Comparing five minima of two electrons on seven charges 1/3

Two electrons move in the continuum around fixed charges 1/3, 1/3, 1/3, 1/3, 1/3, 1/3 and 1/3. In atomic units Ĥ has their kinetic energy and all Coulomb energies, including C/R among the centres. E(R) is the lowest level of the symmetry named:
(a) X(1), X(2), X(3), X(4), X(5), X(6) and X(7) lie on a line in that order, with spacing R: ¹Σg⁺ (totally symmetric) of D∞h
(b) X(1) and X(2) are the poles of a pentagonal bipyramid with every edge R, and X(3), X(4), X(5), X(6) and X(7) go round its equator: ¹A₁′ of D5h
(c) X(2), X(3), X(4), X(5), X(6) and X(7) go round a regular hexagon, at a distance R from X(1) at its centre: ¹A₁g of D6h
(d) X(1), X(2), X(3), X(4), X(5), X(6) and X(7) go round a regular heptagon of side R: ¹A₁′ of D7h
(e) X(2) and X(3) are the poles of a regular octahedron and X(4), X(5), X(6) and X(7) go round its equator, all at a distance R from X(1) at its centre: ¹A₁g of Oh
How do their minima over R compare?

Bounds are rounded outwards (lower ones down, upper ones up). Differences between minima and their percentages come from the printed bounds.

At sizes chosen from an uncertified scan of each curve, correlated Gaussians give upper bounds. Lower bounds come from Bazley's projection of the repulsion, or from Temple's inequality weighted by the inverse kinetic energy, with Bazley's bound on the next level of the same symmetry. Near each minimum:

curve | C | enclosures of E at sizes R
(a) | 6·(1/9)/1 + 5·(1/9)/2 + 4·(1/9)/3 + 3·(1/9)/4 + 2·(1/9)/5 + (1/9)/6 ≈ 1.239 | [−0.33102073, −0.33101428] at 2.026, [−0.33103090, −0.33102509] at 2.05, [−0.33102057, −0.33101341] at 2.065
(b) | 15·(1/9)/1 + (1/9)/1.051 + 5·(1/9)/1.618 ≈ 2.116 | [−0.4545606, −0.4545461] at 2.19, [−0.4545866, −0.4545727] at 2.21, [−0.4545619, −0.4545471] at 2.233
(c) | 12·(1/9)/1 + 6·(1/9)/1.732 + 3·(1/9)/2 ≈ 1.885 | [−0.42636549, −0.42636364] at 2.08, [−0.42636734, −0.42636589] at 2.09, [−0.42636595, −0.42636356] at 2.094, [−0.42636267, −0.42636069] at 2.097
(d) | 7·(1/9)/1 + 7·(1/9)/1.802 + 7·(1/9)/2.247 ≈ 1.556 | [−0.39075164, −0.39074510] at 1.79, [−0.39076565, −0.39075922] at 1.8, [−0.39075464, −0.39074764] at 1.82
(e) | 6·(1/9)/1 + 12·(1/9)/1.414 + 3·(1/9)/2 ≈ 1.776 | [−0.45605551, −0.45604928] at 1.858, [−0.45606992, −0.45606267] at 1.88, [−0.45605513, −0.45604904] at 1.888

Scaling lengths by R turns R²Ĥ into a kinetic energy plus R times a fixed potential, so R²E is concave and lies above its chords. The chords through those sizes bound the minimum, and chords through further ones, which are not listed, show that E is higher in the rest of the range given. Where that range is open at one end or both, bounds without the electrons' repulsion cover what remains. A minimum over less than all R may be only local.

curve | sizes solved | range | R at the minimum | minimum | above (e)
(a) | 11 | R ≤ 6.5 | 2.026 to 2.065 | [−0.3310379, −0.33102509] | [0.12502477, 0.12505431] (±0.012%)
(b) | 10 | all R | 2.19 to 2.233 | [−0.454590, −0.4545727] | [0.00147267, 0.0015067] (±1.1%)
(c) | 13 | all R | 2.08 to 2.097 | [−0.4263690, −0.42636589] | [0.02969367, 0.02971351] (±0.033%)
(d) | 11 | all R | 1.79 to 1.82 | [−0.3907727, −0.39075922] | [0.06528997, 0.06532018] (±0.023%)
(e) | 11 | all R | 1.858 to 1.888 | [−0.4560794, −0.45606267] | —

The minima are ordered (e) < (b) < (c) < (d) < (a). At R = 1.88, (e) is at least 0.00147267 below each of the others anywhere in its range. Nothing is proved about other shapes.